Local-energy lower bounds in the M = 0⁺ sector of a two-dimensional D⁻ centre with masses 1.5 : 1

Particles 1 and 2 are electrons from different bands, with masses 1.5 and 1, and 3 is a fixed donor. They move in a continuous plane with parabolic bands and 1/r potentials. With ħ = e²/ε = 1,
H = p₁²/3 + p₂²/2 − 1/r₁ − 1/r₂ + 1/r₁₂,
where r₁ and r₂ are measured from particle 3.
The M = 0⁺ sector has angular momentum 0 and even parity under reflection. Its continuum starts at E∞ = −3, the 1s energy of the neutral donor (1, 3). Bound the bottom E₁ of its spectrum from below without knowing any higher level, with gaps relative to |E∞|.

Bounds and the final range are rounded outwards (lower ends down, upper ends up). Gaps come from the printed numbers.

Barta's inequality. Take φ = exp(−S), which needn't be normalizable. Writing ψ = φf gives ⟨H⟩ = ∫ |φ|² Σᵢ|∇ᵢf|²/(2mᵢ) + ⟨Hφ/φ⟩, so E₁ is at least the infimum of the local energy Hφ/φ = V + Σᵢ(ΔᵢS − |∇ᵢS|²)/(2mᵢ). The poles of the potential V cancel if S's slope in each distance is exactly that pair's reduced mass times its attraction, divided by ½ (in a plane), here 1.5 × 1/0.5, 1 × 1/0.5 and −0.6 × 1/0.5. That gives S₀ = 3r₁ + 2r₂ − 1.2r₁₂ and, with θᵢ the angle at particle i,
Hφ/φ = −6.2 + 2.4 cos θ₁ + 2.4 cos θ₂.
This is least on a straight line, since a stationary triangle would need all three cosines' coefficients to share a strict sign. With particle 1, 2 or 3 in the middle it is −6.2, −6.2 or −1.4, so E₁ ≥ −6.2. Dropping the repulsion gives −5, which is better. From above, 126 Hylleraas terms give E₁ ≤ −3.0249.

Cubic corrections. Take S = S₀ + P/(ℓ² + r₁² + r₂²) with ℓ = 1, where the cubic P leaves those slopes unchanged wherever two particles meet. Hφ/φ is concave in P, so the best P solves a convex problem. Its terms were dropped one at a time, always the one least missed on a sample of triangles. The table admits them in the reverse order, and gives the best bound so far:
term added | E₁ ≥ | gap/|E∞|
r₁₂² | −6.2 | 1.1
r₂(r₁² − r₁₂²) | −6.2 | 1.1
r₁(r₂² − r₁₂²) | −5.22 | 0.73
r₁³ | −5.02 | 0.67
r₂³ | −4.33 | 0.44
r₁₂³ | −4.26 | 0.41
[r₁r₂(r₁ + r₂ − r₁₂) + r₁₂(r₁² + r₂²)/2] | −4.03 | 0.34
r₂² | −4.001 | 0.33
r₁² | −3.969 | 0.31
r₁₂(r₁² − r₂²) | −3.967 | 0.31
With all the terms, ℓ = 0.08 gives −4.83, ℓ = 0.2 gives −4.49 and ℓ = 0.4 gives −4.22.

Certificates. Clearing denominators turns Hφ/φ − E into a polynomial of degree 11, and its Bernstein coefficients are checked to be nonnegative on boxes of size and shape that cover all triangles, however large. With P's coefficients rounded, which can cost a little,
P = 0.55r₁₂² − 0.45r₁(r₂² − r₁₂²) − 0.62r₂(r₁² − r₁₂²) proves E₁ ≥ −5.24;
P = 0.75r₁₂² − 0.84r₁³ − 0.73r₂³ − 0.21r₁(r₂² − r₁₂²) − 0.31r₂(r₁² − r₁₂²) proves E₁ ≥ −4.35;
P = 0.15r₂² + 0.664r₁₂² − 1.58r₁³ − 1.45r₂³ − 0.707r₁₂³ − r₁(r₂² − r₁₂²) − 1.12r₂(r₁² − r₁₂²) + 1.31[r₁r₂(r₁ + r₂ − r₁₂) + r₁₂(r₁² + r₂²)/2] proves E₁ ≥ −4.011. On a few triangles, the local energy of S₀ compares as follows with that for the last P, whose three parts use the unrounded slopes:
r₁, r₂, r₁₂ | Hφ/φ for S₀ | S's three slopes | V | terms linear in S | quadratic term | Hφ/φ
0.3, 0.6, 0.9 | −1.40 | 2.97, 1.66, −0.313 | −3.89 | 3.67 | −3.26 | −3.48
0.3, 1.5, 1.2 | −6.20 | 3.03, 0.515, 0.0678 | −3.167 | 3.473 | −3.101 | −2.795
0.3, 1.5, 1.8 | −1.40 | 3.16, 0.749, −0.125 | −3.44 | 3.42 | −3.26 | −3.28
0.6, 0.3, 0.3 | −6.20 | 2.14, 1.96, −0.629 | −1.667 | 2.914 | −4.106 | −2.859
0.6, 0.9, 1.2 | −2.45 | 2.60, 1.24, −0.0675 | −1.94 | 0.97 | −2.88 | −3.85
0.6, 3, 3 | −3.61 | 3.16, 0.441, −4.05e-4 | −1.6667 | 1.6793 | −3.4168 | −3.4042
0.9, 1.2, 1.5 | −2.84 | 2.36, 1.08, 0.0341 | −1.28 | 0.34 | −2.49 | −3.43
1.5, 0.6, 1.2 | −4.73 | 1.35, 2.10, −0.0137 | −1.50 | 1.78 | −2.80 | −2.52

What holds the cubic bound down at ℓ = 1. The dual optimum (uncertified) is a distribution over the triangles where Hφ/φ is least. Each row merges nearby triangles and shows the heaviest:
weight | r₁, r₂, r₁₂
45% | 0.57, 0.80, 1.26
20% | 0.213, 0.213, ≈ 0 (flat)
12% | ≈ 0, 0.612, 0.612 (flat)
8% | infinitely large, as 1.00 : ≈ 0 : 1.00 (flat)
8% | infinitely large, as 1.00 : 1.00 : ≈ 0 (flat)
5% | infinitely large, as ≈ 0 : 1.00 : 1.00 (flat)
2% | all others

Higher degrees. Take S = S₀ + P/(ℓ² + r₁² + r₂²)ⁿ, with P of degree 2n + 1 and ℓ from a coarse scan:
n | coefficients | ℓ | E₁ ≥ | gap/|E∞| | seconds
1 | 10 | 1 | −3.967 | 0.31 | 1
2 | 40 | 0.7 | −3.187 | 0.054 | 10
3 | 98 | 0.7 | −3.0613 | 0.012 | 60
So −3.0613 ≤ E₁ ≤ −3.0249. The binding energy lies between 0.0249 and 0.0613.